Young-diagram inequalities for an SU(3) strip with three sites, one square and one pendant site per cell

For each n ∈ ℤ, the sites aₙ, bₙ and cₙ have three states (colours), P swaps two sites, and

H = Σₙ [2 [P(aₙ, bₙ) + P(bₙ, cₙ)] + P(aₙ, aₙ₊₁) + P(bₙ, bₙ₊₁)].

Bound the ground-state energy per cell, e, in exact rationals.

Bounds and percentage ranges are rounded outwards (lower ends down, upper ends up), but values after ≈ are rounded to the nearest. The gap and percentages come from the printed bounds.

Averaged over n, let x = ⟨P(aₙ, bₙ)⟩, y = ⟨P(aₙ, aₙ₊₁)⟩, z = ⟨P(bₙ, cₙ)⟩ and u = ⟨P(bₙ, bₙ₊₁)⟩, so that e = 2x + y + 2z + u. A block here is two groups of sites, with one coupling inside each and one between them. The sum P(A) of all swaps in a group equals Σ(column − row) over the boxes of its Young diagram, which has at most three rows and is written by row lengths. The swaps across are P(A; B) = P(A ∪ B) − P(A) − P(B), and α⊗β → γ gives the diagrams of A, B and A ∪ B. A block's lowest level is a linear inequality on the means, and a linear program combines these.

Single bonds give x ≥ −1, y ≥ −1, z ≥ −1 and u ≥ −1, so e ≥ −2 − 1 − 2 − 1 = −6. Such blocks of three gain nothing in x, y, z and u alone.

Blocks of four sites:
- P(a₁, b₂; b₁, a₂) is least for [11]⊗[2] → [211], at −2 + 1 − 1 = −2, tied with [2]⊗[11] → [211] and [2]⊗[2] → [22], so 2x + y + u ≥ −2 (the last optimum had −4).
Then e = (2x + y + u) + 2z ≥ −2 − 2 = −4. An optimal point is x = −1/3, y = −5/6, z = −1, u = −1/2. Such blocks of five or six gain nothing in x, y, z and u alone.

All two-group blocks of up to six among seven consecutive sites (ordered a₁, b₁, c₁, a₂, …), with 15 unknowns, stay at −4.

From above, take products of antisymmetrized blocks. A swap is −1 inside one, and between blocks its mean is the chance of equal colours. Periods of 1, 2, 3 and 4 cells were searched.
- Single sites, repeated every two cells: give colour 1 to a₁, c₁, b₂ and colour 2 to b₁, a₂, c₂. Then x = 0, y = 0, z = 0 and u = 0, so e ≤ 0.
- Pairs, repeated every two cells: antisymmetrize b₁c₁ in colours {1, 2} and b₂c₂ in colours {2, 3}; give colour 1 to a₂ and colour 3 to a₁. Then x = 0, y = 0, z = −1 and u = 1/4, so e ≤ −7/4 = −1.75.
- Up to three sites, repeated every cell: antisymmetrize a₁b₁c₁ in a singlet. Then x = −1, y = 1/3, z = −1 and u = 1/3, so e ≤ −10/3 ≈ −3.3333.

Numerically, weighted clusters of 9 sites certify e ≥ −3.688 (1 s for the best cluster tried), and a matrix-product state of bond dimension 32 certifies e ≤ −3.618 (4 s). The gap between the rational bounds −4 and −10/3 is 0.667, about 12% of the best upper bound's depth below the infinite-temperature energy of 2. By the numerical bounds, the rational lower bound's own error is 46 to 58% of that gap.

The matrix-product state has x = −0.874, y = −0.042, z = −0.987 and u = 0.145 (uncertified). Its excess over −4 is the sum of each inequality's slack times its multiplier:

inequality | slack | multiplier | product
2x + y + u ≥ −2 | 0.355 | 1 | 0.355
z ≥ −1 | 0.013 | 2 | 0.026

These products, from the rounded means, add up to 0.381.

With coupling J on the y and u bonds, e = 2x + Jy + 2z + Ju. Other blocks then matter too:
- P(a₁, b₂, a₃; a₂) is least for [21]⊗[1] → [211], at −2 − 0 = −2, so x + 2y ≥ −2.
- P(b₁, a₂, c₂, b₃; b₂) is least for [22]⊗[1] → [221], at −2 − 0 = −2, tied with [31]⊗[1] → [311], so x + z + 2u ≥ −2.

J | optimal x, y, z, u | e ≥
0 to 1 | −1, 0, −1, 0 | −4
1 to 2 | −1/2, −3/4, −1, −1/4 | −3 − J
2 to 4 | 0, −1, −1, −1/2 | −2 − (3/2)J
4 to 8 | 0, −1, 0, −1 | −2J